Random isotopes in a harmonic chain of linked triangles: the zero-point energy

Atoms of mass 1 on the infinite chain of linked triangles (each triangle has a base AA and a tip B, and a link joins each base to the next) have one displacement x each. An A site (2/3 of all) has 1 tip bond, 1 base bond and 1 link bond, and a B site has 2 tip bonds. A bond costs ½K(x_i − x_j)², with K = 10 (tip), 5 (base) and 1 (link), and each site has a tether 10x². Independently, with probability 1/2, each atom has its mass multiplied by 1/2.
Bound the quantum ground-state energy per atom, e, with ħ = 1.

Bounds and ranges, including those in percent, are rounded outwards (lower ends down, upper ends up). Gaps and other percentages come from the printed bounds.

Let ξ = 1 or 2 be the factor on an atom's inverse mass, so that ξ_k = ⟨ξᵏ⟩ = 3/2, 5/2, 9/2, 17/2. With D the force-constant matrix in mass-weighted coordinates, e = ½ tr √D per atom. This is 3.007023 to 3.007024 if every ξ = 1, and 4.252573 to 4.252574 if every ξ = 2. It is jointly concave in the ξ's and, as a trace norm, jointly convex in their square roots. By Jensen's inequality, the uniform crystal with ξ = 3/2 gives e ≤ 3.6829, and that with ξ = 1.457 ≤ ⟨√ξ⟩² gives e ≥ 3.6296. The latter is also the energy of two pure domains, up to rounding.

At most μ₀ = 1 mode per atom can have ω > 0. The moments μ_k = tr Dᵏ per atom are sums over closed walks on the atoms. Staying has the weight 36/m on A and 40/m on B, and stepping along a bond −K/m. Using one atom j times brings a factor ξ_j:
μ₁ = (112/3)ξ₁ = 56
μ₂ = (4192/3)ξ₂ + (452/3)ξ₁² = 11497/3
μ₃ = (157312/3)ξ₃ + 17072ξ₁ξ₂ − 1000ξ₁³ = 296613
μ₄ = (5919232/3)ξ₄ + (2586368/3)ξ₁ξ₃ + (1328036/3)ξ₂² − 129000ξ₁²ξ₂ = 24631602

Now 2e sums ω over the modes, and μ_k sums ω²ᵏ. By Hölder's inequality, e ≤ ½√(μ₀μ₁) ≤ 3.7417 and e ≥ ½√(μ₁³/μ₂) ≥ 3.3847. Polynomials that are nonnegative for ω ≥ 0 and have no odd power beyond ω, summed over the modes, do better:
(ω − 6)²(ω − 9)²(ω² + 30ω + 279) = ω⁶ − 288ω⁴ + 47223ω² − 364500ω + 813564 ≥ 0, so 729000e ≤ 813564μ₀ + 47223μ₁ − 288μ₂ + μ₃, or e ≤ 3.6365.
ω(ω − 6)²(ω − 9)²(31ω³ + 930ω² + 9999ω + 40500) = 31ω⁸ − 7578ω⁶ + 698463ω⁴ − 36452916ω² + 118098000ω ≥ 0, so 236196000e ≥ 36452916μ₁ − 698463μ₂ + 7578μ₃ − 31μ₄, or e ≥ 3.5935.

Such polynomials with n double roots need the moments up to μ_2n, and the best roots are Gauss nodes. The moments are exact, from an expansion in the fluctuations of ξ with the listed number of terms.
n | μ_2n/μ_(2n−1) | terms | e ≥ | e ≤ | gap/upper bound | seconds from n − 1 to n
2 | 83.0 | 265 | 3.600 | 3.636 | 0.99% | 0.003
3 | 89.0 | 890 | 3.6266 | 3.6312 | 0.13% | 0.005
4 | 92.1 | 2669 | 3.63035 | 3.63072 | 0.010% | 0.02
5 | 94.1 | 7360 | 3.630636 | 3.630692 | 0.0015% | 0.02
6 | 95.4 | 19381 | 3.630678 | 3.630689 | 0.00030% | 0.05
In all, 3.630678 ≤ e ≤ 3.630689.

The random mixture lies 0.024% to 0.025% above two pure domains, so zero-point motion strictly favours demixing. At other probabilities, with n = 10:
probability | μ₁ | μ₂ | e ≥ | e ≤ | excess over domains
0.1 | 616/15 | 1998.84 | 3.131896 | 3.131897 | 0.010% to 0.011%
0.25 | 140/3 | 2680.75 | 3.319075 | 3.319076 | 0.019% to 0.021%
0.75 | 196/3 | 5002.75 | 3.941856 | 3.941857 | 0.016% to 0.018%
0.9 | 1064/15 | 5714.04 | 4.128341 | 4.128342 | 0.007% to 0.008%